Classical spins with compass and single-ion terms on the square lattice, with J₁, K₁, J₃ and A

The infinite square lattice consists of the integer points (x, y), with metric R² = x² + y². Each site has a classical unit vector S in three dimensions, and each pair of class 1 has the energy J₁ S·S′ + K₁(n·S)(n·S′) and each pair of class 3 has the energy J₃ S·S′. For the separation (x, y) from S to S′, n is the shortest integer vector along (x, y, 0). Each site adds A S_z².

class | R² | example | pairs per site
1 | 1 | (0,0) to (1,0) | 2
3 | 4 | (0,0) to (2,0) | 2

Bound the ground-state energy per site, E₀, for (J₁, K₁, J₃, A) = (2, 1, 1, 1), (−6, −1, 2, 1), (−4, 3, 1, 3) and (2, 3, 2, −3).

Decimal bounds are rounded outwards (lower ones down, upper ones up). Gaps come from the printed bounds.

The Luttinger–Tisza method relaxes |S| = 1 on every site to ⟨|S|²⟩ = 1 on average. The energy is then a quadratic form in Fourier modes, so E₀ ≥ min λ(k), where λ is the lowest eigenvalue of Λ = ½ Σ M e^(ik·r), summed over the separations r, with M the matrix of a bond S·MS′ (and twice the single-ion matrix at r = 0). Here k·r = ux + vy. The nonzero upper entries are
Λ(x,x) = J₁(cos u + cos v) + K₁ cos u + J₃(cos 2u + cos 2v)
Λ(y,y) = J₁(cos u + cos v) + K₁ cos v + J₃(cos 2u + cos 2v)
Λ(z,z) = J₁(cos u + cos v) + J₃(cos 2u + cos 2v) + A

Symmetric points of the zone, with some exact eigenvalues, are:
k₁ = (0°, 0°): 2J₁ + K₁ + 2J₃ (×2), 2J₁ + 2J₃ + A
k₂ = (180°, 0°): 2J₃ − K₁, K₁ + 2J₃, 2J₃ + A
k₃ = (180°, 180°): 2J₃ − 2J₁ − K₁ (×2), 2J₃ + A − 2J₁

For (2, 1, 1, 1), the largest singular value of M is 3 in class 1 and 1 in class 3, and the single-ion term is at least 0, so term by term E₀ ≥ −2·3 − 2·1 = −8.
In floating point, λ = 7, 1, −3 at the symmetric points. The least found is −29/8, at k = (138.6°, 120°). A grid of N steps along each reciprocal period misses at most B(2π/N)²/8, where B sums bounds on Λ's second derivatives in those phases. With B = 14, the grids N = 8, 64, 8192 (refined only where needed, in interval arithmetic) have the least λ = −3.5355, −3.6223, −3.6250, and so prove E₀ ≥ −4.62, −3.640, −3.6251, in 0.1 s. The eigenvector there is linearly polarized.
Coplanar spins at azimuth k·r on the site at r, with k = (128.7°, 128.7°), all at polar angle 90° (as whenever none is given), turning right-handedly about (0,0,1) and averaged over a common phase, have energies per site, coupling by coupling, of (−2.5009706, −0.6252427, −0.4362865, 0) and E ≤ −3.5624. So −3.6251 ≤ E₀ ≤ −3.5624. Relative to the size of the upper bound, the gaps were 125% (terms) and 1.8% (Luttinger–Tisza).

For (−6, −1, 2, 1), the largest singular value of M is 7 in class 1 and 2 in class 3, and the single-ion term is at least 0, so term by term E₀ ≥ −2·7 − 2·2 = −18.
Here λ = −9, 3, 17 at the symmetric points. The least found is −9.3125, at k = (41.4°, 29°). With B = 30, the grids N = 8, 64, 8192 have the least λ = −9.2426, −9.3102, −9.3125, and so prove E₀ ≥ −11.6, −9.347, −9.3126. The eigenvector there is linearly polarized.
Coplanar spins with k = (35.7°, 35.7°), turning right-handedly about (0,0,1) and averaged over a common phase, have energies (−9.74500, −0.81208, 1.27584, 0) and E ≤ −9.2812. So −9.3126 ≤ E₀ ≤ −9.2812. The gaps were 94% (terms) and 0.34% (Luttinger–Tisza).

For (−4, 3, 1, 3), the largest singular value of M is 4 in class 1 and 1 in class 3, and the single-ion term is at least 0, so term by term E₀ ≥ −2·4 − 2·1 = −10.
Here λ = −3, −1, 7 at the symmetric points. The least found is −33/8, at k = (75.5°, 0°). With B = 16, the grids N = 8, 64, 8192 have the least λ = −4, −4.1218, −4.1250, and so prove E₀ ≥ −5.3, −4.142, −4.1251, in 0.2 s. The eigenvector there is linearly polarized.
Coplanar spins, optimized in the 20-site cell with periods (4,0), (0,5) (directions not listed), have energies (−4.09001, 0.07092, 0.01464, 0) and E ≤ −4.0044. So −4.1251 ≤ E₀ ≤ −4.0044. The gaps were 150% (terms) and 3.0% (Luttinger–Tisza).

For (2, 3, 2, −3), the largest singular value of M is 5 in class 1 and 2 in class 3, and the single-ion term is at least −3, so term by term E₀ ≥ −2·5 − 2·2 − 3 = −17.
Here λ = 5, 1, −3 at the symmetric points. The least found is −15/2, at k = (104.5°, 104.5°). With B = 26, the grids N = 8, 64, 8192 have the least λ = −7, −7.4870, −7.5000, and so prove E₀ ≥ −9.1, −7.519, −7.5001. The eigenvector there is linearly polarized.
Collinear spins with periods (1,1), (2,−2), pointing along [0,0,1] at (0,0), (0,1); [0,0,−1] at (1,0), (2,0), have energies (0, 0, −4, −3) and E = −7. So −7.5001 ≤ E₀ ≤ −7. The gaps were 143% (terms) and 7.1% (Luttinger–Tisza).